Two-electron density-matrix bounds for nitrososilylene (HSiNO) with N–O at 1.4 Å, (10e, 9o)

The model geometry is planar Cs, with these bond lengths in Å: Si–N 1.68; N–O 1.16; Si–H 1.43. Angles: Si–N–O 180°, H–Si–N 91°. From there N–O is set to 1.4 Å, the pieces moving rigidly. H is the Coulomb Hamiltonian of 10 electrons in the 9 natural orbitals of a ¹A′ CASSCF/cc-pVDZ solution, with 10 inner orbitals (8 a′, 2 a″) kept full. This finite model is defined by its integrals in double precision, and its lower bounds say nothing about the continuum.

Orbitals (Cs labels; main atomic weights):
1 (a′): σ(Si–N, Si–H); Si 3p 34%, Si 3s 24%, N 2s 16%
2 (a′): σ(Si–N); N 2s 48%, Si 3p 34%
3 (a″): π(Si–N); N 2p 76%, Si 3p 23%
4 (a′): σ(N–O); O 2p 51%, N 2p 40%
5 (a′): in-plane π(N–O); O 2p 62%, N 2p 36%
6 (a′): in-plane π*(N–O); N 2p 52%, O 2p 38%
7 (a′): σ*(N–O); O 2p 42%, N 2p 29%
8 (a″): π*(Si–N); Si 3p 60%, N 2p 21%, non-valence 17%
9 (a′): σ*(Si–N); Si 3p 52%, N 2p 14%, non-valence 13%

The determinant Φ with occupations |222220000⟩ lies at −418.6023 hartree. E is H's lowest singlet eigenvalue, in millihartree (mEh) from there, and −E will be called the correlation energy. How closely does each positivity condition bound E, and what does it forbid?

Energy bounds are rounded outwards (lower ones down, upper ones up). The gaps and percentages that follow come from the printed numbers, and are rounded down where marked ≥.

⟨H⟩ is linear in the one- and two-electron density matrices (the moments), so its minimum under conditions that every state obeys is a lower bound, here certified in interval arithmetic. The minimizing moments are called the optimum. With annihilators a, occupations n = a†a and their total N, ⟨B†B⟩ ≥ 0 for any linear combination B of monomials aa (D), a†a† (Q) or a†a (G). For aaa (T1) or a†aa (T2), the three-electron terms cancel in ⟨B†B + BB†⟩ ≥ 0. The moments are spin-invariant, and obey the sum rules ⟨X(N − 10)⟩ = ⟨XS_z⟩ = 0 for X = 1 or a†a. So the 10 electrons form 15 singlet and 30 triplet pairs, and the 8 holes 10 and 18. The 990 distinct moments fill blocks of these sizes.
operators | A′ | A″
D, Q, spin 0 | 31 | 14
D, Q, spin 1 | 22 | 14
G, spin 0 | 53 | 28
G, spin 1 | 53 | 28
T1, spin 1/2 | 140 | 100
T1, spin 3/2 | 42 | 42
T2, spin 1/2 | 427 | 302
T2, spin 3/2 | 182 | 142

H couples Φ by V = 198 mEh to a function with occupations |222202000⟩ that lies Δ = 540 above it, so those two alone reach about Δ/2 − √(V² + Δ²/4) = −65. Full CI (2,744 ¹A′ functions) gives a state Ψ with the leading weights |222220000⟩ 0.857, |222202000⟩ 0.054, |222111100⟩ 0.022, |220220020⟩ 0.014, |222020200⟩ 0.0095, |121221010⟩ 0.0052 and occupations 1.985, 1.977, 1.942, 1.942, 1.851, 0.166, 0.060, 0.057, 0.020. Ψ proves E ≤ −206.13 and is numerically exact, so a lower bound's gap to that is its own slack. Among cheaper upper bounds, CISD (133 functions) gives −184, CISDT (563 functions) gives −187.6 and CISDTQ (1,429 functions) gives −205.03.

In the ladder, Pauli caps each spin orbital at one electron. An eigenvalue is the least value of a condition's mean square over B with coefficients of norm 1, and the last column has those below −10⁻⁵ of the next two conditions, at each optimum.
conditions | E ≥ | gap | gap over −E | seconds | eigenvalues
D | −7931 | 7724.87 | 3748% | 0.4 | Q −3.9, G −20
D+Pauli | −5603 | 5396.87 | 2618% | 0.6 | Q −1.0, G −7.0
DQ | −1419 | 1212.87 | 588% | 0.5 | G −2.1, T1 −0.42
DG | −260.5 | 54.37 | 26% | 0.7 | Q −0.10, T1 −0.097
DQG | −237.0 | 30.87 | 15% | 0.6 | T1 −0.015, T2 −0.019
DQG+T1 | −220.52 | 14.39 | 7.0% | 1.7 | T2 −0.0065
DQG+T2 | −208.34 | 2.21 | 1.1% | 16 | –
DQG+T1+T2 | −208.34 | 2.21 | 1.1% | 15 | –

D alone lets orbital 4 [σ(N–O)] hold 4.09 electrons, and Pauli closes 30% of the D gap.

The D+Pauli optimum violates Q, for example on orbital 1 [σ(Si–N, Si–H)]. For B = a†₁↑a†₁↓, B†B = (1−n₁↑)(1−n₁↓) = 1 − n₁↑ − n₁↓ + n₁↑n₁↓ has the mean 0.002 in Ψ, but −0.709 in that optimum. In all, Q closes 78% of the D+Pauli gap. Imposing this inequality alone gives E ≥ −5533, or 1.7% of the gain from Q.

The DQ optimum violates G, for example on orbitals 7 [σ*(N–O)] and 9 [σ*(Si–N)]. For B = a†₇↑a₉↓, B†B = (1−n₇↑)n₉↓ = n₉↓ − n₇↑n₉↓ has the mean 0.009 in Ψ, but −0.284 in that optimum. In all, G closes 97% of the DQ gap. Imposing this inequality alone gives E ≥ −1414, or 0.4% of the gain from G. All of G on these 2 orbitals gives E ≥ −1408, or 0.9% of that gain.

The DG optimum violates Q, for example on orbitals 1 [σ(Si–N, Si–H)], 5 [in-plane π(N–O)] and 6 [in-plane π*(N–O)]. Take B₁ = a†₆↑a†₆↓, B₂ = a†₅↑a†₅↓ and B₃ = a†₁↑a†₁↓.
rounded mean of | Ψ | DG
B₁†B₁ = (1−n₆↑)(1−n₆↓) = 1 − n₆↑ − n₆↓ + n₆↑n₆↓ | 0.898 | 0.842
B₂†B₂ = (1−n₅↑)(1−n₅↓) = 1 − n₅↑ − n₅↓ + n₅↑n₅↓ | 0.060 | 0.065
B₃†B₃ = (1−n₁↑)(1−n₁↓) = 1 − n₁↑ − n₁↓ + n₁↑n₁↓ | 0.002 | −0.001
B₁†B₂ = a₆↓a₆↑a†₅↑a†₅↓ = a†₅↑a†₅↓a₆↓a₆↑ | −0.228 | −0.262
B₁†B₃ = a₆↓a₆↑a†₁↑a†₁↓ = a†₁↑a†₁↓a₆↓a₆↑ | −0.028 | −0.104
B₂†B₃ = a₅↓a₅↑a†₁↑a†₁↓ = a†₁↑a†₁↓a₅↓a₅↑ | 0.007 | −0.010
The last column's −0.001 for B₃ is already impossible, and the cross terms make it worse. For B = B₁ + 2B₂ + 2B₃, ⟨B†B⟩ = 0.842 + 4×0.065 − 4×0.001 − 4×0.262 − 4×0.104 − 8×0.010 = −0.446, against 0.178 in Ψ. In all, Q closes 43% of the DG gap. Imposing this 3×3 block alone gives E ≥ −259.0, or 6.4% of the gain from Q. All of Q on these 3 orbitals gives E ≥ −256.9, or 15% of that gain.

The DQG optimum violates T1, for example on orbitals 4 [σ(N–O)], 5 [in-plane π(N–O)] and 7 [σ*(N–O)]. Take B₁ = a₇↓a₅↑a₄↑ and B₂ = a₇↑a₅↓a₄↑ (braces are anticommutators).
rounded mean of | Ψ | DQG
{B₁†, B₁} = n₄↑n₅↑n₇↓ + (1−n₄↑)(1−n₅↑)(1−n₇↓) = 1 − n₄↑ − n₅↑ − n₇↓ + n₄↑n₅↑ + n₄↑n₇↓ + n₅↑n₇↓ | 0.010 | 0.003
{B₂†, B₂} = n₄↑n₅↓n₇↑ + (1−n₄↑)(1−n₅↓)(1−n₇↑) | 0.005 | 0.000
{B₁†, B₂} = [n₄↑ + (1−n₄↑)]a†₅↑a†₇↓a₇↑a₅↓ = a†₅↑a†₇↓a₇↑a₅↓ | 0.003 | 0.007
In the last column B₂ has a mean square of about zero, which by Cauchy–Schwarz leaves no room for such a cross term. For B = B₁ − B₂, ⟨B†B + BB†⟩ = 0.003 + 0.000 − 2×0.007 = −0.011, against 0.009 in Ψ. In all, T1 closes 53% of the DQG gap. Imposing this 2×2 block alone gains next to nothing. All of T1 on these 3 orbitals gains next to nothing.

The DQG optimum violates T2, for example on orbitals 4 [σ(N–O)], 6 [in-plane π*(N–O)] and 7 [σ*(N–O)]. For B = a†₆↓a₇↑a₄↑, {B†, B} = n₄↑(1−n₆↓)n₇↑ + (1−n₄↑)n₆↓(1−n₇↑) = n₆↓ − n₄↑n₆↓ + n₄↑n₇↑ − n₆↓n₇↑ has the mean 0.004 in Ψ, but −0.005 in that optimum. In all, T2 closes 93% of the DQG gap. Imposing this inequality alone gains next to nothing. All of T2 on these 3 orbitals gives E ≥ −236.7, or 1.0% of the gain from T2.

The DQG+T1 optimum violates T2, for example on orbitals 2 [σ(Si–N)], 3 [π(Si–N)], 4 [σ(N–O)], 5 [in-plane π(N–O)], 7 [σ*(N–O)] and 8 [π*(Si–N)]. Take B₁ = a†₃↓a₈↑a₄↑, B₂ = a†₄↓a₇↑a₂↑, B₃ = a†₅↓a₇↑a₅↑ and B₄ = a†₄↓a₇↑a₄↑, with {B₁†, B₂} = {B₁†, B₃} = 0.
rounded mean of | Ψ | DQG+T1
{B₁†, B₁} = (1−n₃↓)n₄↑n₈↑ + n₃↓(1−n₄↑)(1−n₈↑) = n₃↓ − n₃↓n₄↑ − n₃↓n₈↑ + n₄↑n₈↑ | 0.04254 | 0.04516
{B₂†, B₂} = n₂↑(1−n₄↓)n₇↑ + (1−n₂↑)n₄↓(1−n₇↑) | 0.02275 | 0.02350
{B₃†, B₃} = n₅↑(1−n₅↓)n₇↑ + (1−n₅↑)n₅↓(1−n₇↑) | 0.01725 | 0.01914
{B₄†, B₄} = n₄↑(1−n₄↓)n₇↑ + (1−n₄↑)n₄↓(1−n₇↑) | 0.00515 | 0.00498
{B₁†, B₄} = −[n₄↑ + (1−n₄↑)]a†₄↓a†₈↑a₇↑a₃↓ = −a†₄↓a†₈↑a₇↑a₃↓ | −0.00488 | −0.00864
{B₂†, B₃} = [n₇↑ + (1−n₇↑)]a†₂↑a†₅↓a₅↑a₄↓ = a†₂↑a†₅↓a₅↑a₄↓ | 0.00129 | 0.00177
{B₂†, B₄} = [(1−n₄↓)n₇↑ − n₄↓(1−n₇↑)]a†₂↑a₄↑ = −(n₄↓ − n₇↑)a†₂↑a₄↑ | 0.00375 | 0.00364
{B₃†, B₄} = [n₇↑ + (1−n₇↑)]a†₄↓a†₅↑a₅↓a₄↑ = a†₄↓a†₅↑a₅↓a₄↑ | −0.00568 | −0.00724
For B = B₁ − B₂ + 2B₃ + 5B₄, the last column gives ⟨B†B + BB†⟩ = 0.04516 + 0.02350 + 4×0.01914 + 25×0.00498 − 10×0.00864 − 4×0.00177 − 10×0.00364 − 20×0.00724 = −0.00496, against 0.05798 in Ψ. In all, T2 closes 85% of the DQG+T1 gap. Imposing this 4×4 block alone gains next to nothing. All of T2 on these 6 orbitals gives E ≥ −220.40, or 1.0% of the gain from T2.

The optima's moments, here and above, are uncertified. In this selection, n with no arrow counts both spins, and S is an orbital's spin.
rounded mean of | Ψ | DQG+T1+T2 | DQG+T1 | DQG | DQ
n₁ | 1.985 | 1.983 | 1.976 | 1.971 | 1.425
n₂ | 1.977 | 1.975 | 1.970 | 1.962 | 1.457
n₃ | 1.942 | 1.939 | 1.925 | 1.918 | 1.359
n₄ | 1.942 | 1.939 | 1.935 | 1.935 | 1.505
n₅ | 1.851 | 1.851 | 1.846 | 1.839 | 1.365
n₆ | 0.166 | 0.169 | 0.186 | 0.200 | 0.856
n₇ | 0.060 | 0.063 | 0.072 | 0.072 | 0.746
n₈ | 0.057 | 0.060 | 0.066 | 0.074 | 0.643
n₉ | 0.020 | 0.021 | 0.024 | 0.030 | 0.644
a†₆↑a†₆↓a₅↓a₅↑ | −0.228 | −0.227 | −0.232 | −0.235 | −0.251
a†₈↑a†₈↓a₃↓a₃↑ | −0.123 | −0.124 | −0.129 | −0.127 | −0.406
a†₇↑a†₇↓a₄↓a₄↑ | −0.107 | −0.110 | −0.112 | −0.120 | −0.111
S₄·S₇ | −0.016 | −0.015 | −0.019 | −0.019 | −0.006
S₅·S₆ | −0.014 | −0.013 | −0.014 | −0.010 | −0.001

So −208.34 ≤ E ≤ −206.13. CISD provably holds at least 184/237.0 ≥ 77.6% of the correlation energy by DQG, and 184/208.34 ≥ 88.3% by DQG+T1+T2.